Boundary terms in a cluster bound for the Hubbard model on the triangular tube at n = 1

Spin-½ electrons move on an infinite one-dimensional lattice with sites A, B and C in each cell. Each cell's bonds, with the far end's cell offset in brackets, are of two types:
  α (legs): A–A(1), B–B(1), C–C(1)
  β (rungs): A–B, A–C, B–C
Each site has four bonds.

  H = −Σ_bonds t T_ij + Σ_sites U d_i,

with T_ij = Σ_σ (c†_iσ c_jσ + h.c.), n_i = n_i↑ + n_i↓ and d_i = n_i↑ n_i↓. Here t = 1 and U = 12. There is n = 1 electron per site, and e is the ground-state energy per site.

Take the cluster A0 B0 A1 B1 C1 C2, with sites numbered 1 to 6 in that order. Sites are named by position, so B1 is site B of cell 1. Which equalities between the means of equivalent operators raise its lower bound on e most, starting from equal weights?

Bounds are rounded outwards (lower ones down, upper ones up). Gaps and percentages come from the printed numbers.

Averaging a ground state over the lattice's symmetries keeps its energy and gives equivalent terms equal means. All sites are equivalent. So if a cluster operator h has the same total coefficient, for each type of term, as one cell of H − μ Σ n_i, then 3e − 3μ = ⟨h⟩, which is at least the lowest level λ of h over all sectors of particle number and Sᶻ. Each bound has its own best μ, and a cluster's means refer to a mixture of the lowest states of h with the right density. The cluster has the bonds α 13 24 56, β 12 34 35 45. Equal weights give
  h = −(T_13 + T_24 + T_56) − 0.75(T_12 + T_34 + T_35 + T_45) + 6(d_1 + d_2 + d_3 + d_4 + d_5 + d_6) − μ[0.5(n_1 + n_2 + n_3 + n_4 + n_5 + n_6)],
and e ≥ −0.7321 at μ ≈ 6.07. The largest sector has 400 states. Some of the means that should agree are (uncertified)
  T_13 0.962, T_56 1.084.

Upper bounds come from trial states. Uncorrelated sites, filled at random so as to minimize just the on-site terms, have energy 0. A Hartree–Fock state in a doubled cell (local spins up to 0.48, hardly any net spin) gives e ≤ −0.2833. Matrix-product states of bond dimension 16, 40 and 100 give e ≤ −0.2979, −0.3243 and −0.3340. A gap is the distance from a lower bound to −0.3340, relative to the energy 0.3340 gained over the uncorrelated sites.

If operators F and G are equivalent in the lattice, a multiple of F − G may be added to h, and the best one forces ⟨F⟩ = ⟨G⟩. Below, operators are averaged over the permutations generated by (1 2)(3 4). We write S_i for the spin at i, X_ij = Σ_σ (c†_iσ c_jσ + h.c.) n_i,−σ, Y_ij = Σ_σ (c†_iσ c_jσ + h.c.)(n_i,−σ − n_j,−σ)² and S_ij = ½ c†_i σ c_j + h.c. (σ being the Pauli matrices). For the five types of operator whose means disagree most, among simple ones on up to three orbitals, imposing just the most violated relation gives
  n_1 S_4·S_5 − n_5 S_1·S_2, with mean 0.140: e ≥ −0.7278;
  S_3·S_5 − S_1·S_2, with mean 0.138: e ≥ −0.7279;
  n_1 S_3·S_5 − n_3 S_1·S_2, with mean 0.135: e ≥ −0.7280;
  n_3 S_4·S_5 − n_5 S_3·S_4, with mean 0.132: e ≥ −0.7280;
  n_3 T_56 − n_5 T_13, with mean 0.125: e ≥ −0.7302.
Each step below makes such trials and keeps the best, reoptimizing all coefficients. An arrow is a translation, and ~ another symmetry.
step | F | G | their sites | ⟨F⟩, ⟨G⟩ before | both after | lower bound | its rise as a share of the starting gap
1 | n_1 S_4·S_5 | n_5 S_1·S_2 | A0 B1 C1 ~ C1 A0 B0 | −0.062, −0.202 | −0.101 | −0.7278 | 1.1%
2 | S_3·S_14 | S_5·S_36 | A1 A0 B1 ~ C1 A1 C2 | 0.040, −0.077 | −0.022 | −0.7151 | 3.2%
3 | S_1·S_23 | S_3·S_15 | A0 B0 A1 ~ A1 A0 C1 | 0.095, −0.065 | 0.005 | −0.6895 | 6.4%
4 | Y_56 | Y_13 | C1 C2 ~ A0 A1 | 1.018, 0.937 | 0.971 | −0.6887 | 0.2%
5 | Y_35 | Y_34 | A1 C1 ~ A1 B1 | 0.255, 0.191 | 0.236 | −0.6875 | 0.3%
6 | S_1·S_3 | S_5·S_6 | A0 A1 ~ C1 C2 | −0.600, −0.648 | −0.648 | −0.6850 | 0.6%
7 | X_14 | X_51 | A0 B1 ~ C1 A0 | 0.045, 0.008 | 0.034 | −0.6814 | 0.9%
8 | n_6 T_15 | n_1 T_36 | C2 A0 C1 ~ A0 A1 C2 | 0.001, −0.045 | −0.016 | −0.6799 | 0.4%
9 | X_35 | X_12 | A1 C1 ~ A0 B0 | 0.113, 0.072 | 0.102 | −0.6782 | 0.4%

At step 3 the largest mismatch, 0.178 between n_1 T_45 and n_5 T_12, would have gained 0.0078, against 0.0256 for the one kept. Steps 1, 2, 3, 4, 5, 6, 7, 8 and 9 bring in operators that h did not contain. Rounded to three decimals, the final certificate, at μ = 6.071, adds to h
  0.148(n_1 S_4·S_5 − n_5 S_1·S_2) + 0.747(S_3·S_14 − S_5·S_36) + 1.146(S_1·S_23 − S_3·S_15) + 0.119(Y_56 − Y_13) + 0.261(Y_35 − Y_34) + 0.468(S_1·S_3 − S_5·S_6) + 0.899(X_14 − X_51) + 0.24(n_6 T_15 − n_1 T_36) + 0.247(X_35 − X_12).
With 0, 1, 2, … electrons the lowest levels are about 0.00, −5.18, −9.96, −13.67, −16.24, −18.58, −20.248, −19.01, −17.03, −14.65, −10.66, −5.72, −0.43. The proved minimum gives e ≥ [−20.2476 + 6.071 × 3]/3 = −0.6782.

Optimizing the weights of H's terms imposes 9 relations and gives −0.6999. Whole families, with P_ij = c†_i↑ c†_i↓ c_j↓ c_j↑ + h.c. and R_kij = c†_k↑ c†_k↓ (c_i↓ c_j↑ + c_j↓ c_i↑) + h.c., add to that:
family | more relations | lower bound | share of that gap closed
+ S_k·S_ij | 19 | −0.6647 | 10%
+ X_ij | 12 | −0.6655 | 9.4%
+ d_k T_ij | 19 | −0.6784 | 5.9%
+ Y_ij | 5 | −0.6791 | 5.7%
+ d_k S_i·S_j | 19 | −0.6899 | 2.7%
+ R_kij | 19 | −0.6936 | 1.7%
+ n_k S_i·S_j | 19 | −0.6936 | 1.7%
+ P_ij | 5 | −0.6941 | 1.6%
+ S_i·S_j | 5 | −0.6941 | 1.6%
+ n_i n_j | 5 | −0.6944 | 1.5%
+ n_k n_i n_j | 6 | −0.6949 | 1.4%
+ n_i d_j | 12 | −0.6950 | 1.3%
+ n_k T_ij | 19 | −0.6966 | 0.9%
+ d_i d_j | 5 | −0.6994 | 0.1%
+ the families on up to two orbitals together | 51 | −0.6645 | 10%
The first eight families' largest mismatches at the optimized weights are S_1·S_23 0.058 against S_3·S_15 −0.096; X_32 0.054 against X_15 −0.035; d_1 T_35 0.020 against d_3 T_12 −0.006; Y_12 0.236 against Y_35 0.169; d_1 S_3·S_5 −0.0005 against d_1 S_3·S_4 −0.004; R_123 0.055 against R_315 0.047; n_1 S_3·S_5 −0.050 against n_1 S_3·S_4 −0.135; P_13 0.077 against P_56 0.074.
The family T_ij, with two relations, gains next to nothing alone and has no row. The last row took 4 s from a warm start, and the nine chosen relations reach 80% of its gain over their starting point.

The gap 0.3305 of the best bound splits among the terms of H by the difference of their uncertified means:
term | coefficient per site | mean in the bound | in the best trial state | part of the gap
d_i | 12 | 0.04282 | 0.02494 | −0.2146
T_ij on α bonds | −1 | 1.03743 | 0.37628 | 0.6612
T_ij on β bonds | −1 | 0.14083 | 0.25696 | −0.1161

Result: −0.6645 ≤ e ≤ −0.3340, a gap of 99%. The lower bound comes from adding the families on up to two orbitals together, by a separate certificate that is not shown. The best mean-field energy found, −0.2833, is too high by 0.0507 to 0.3812.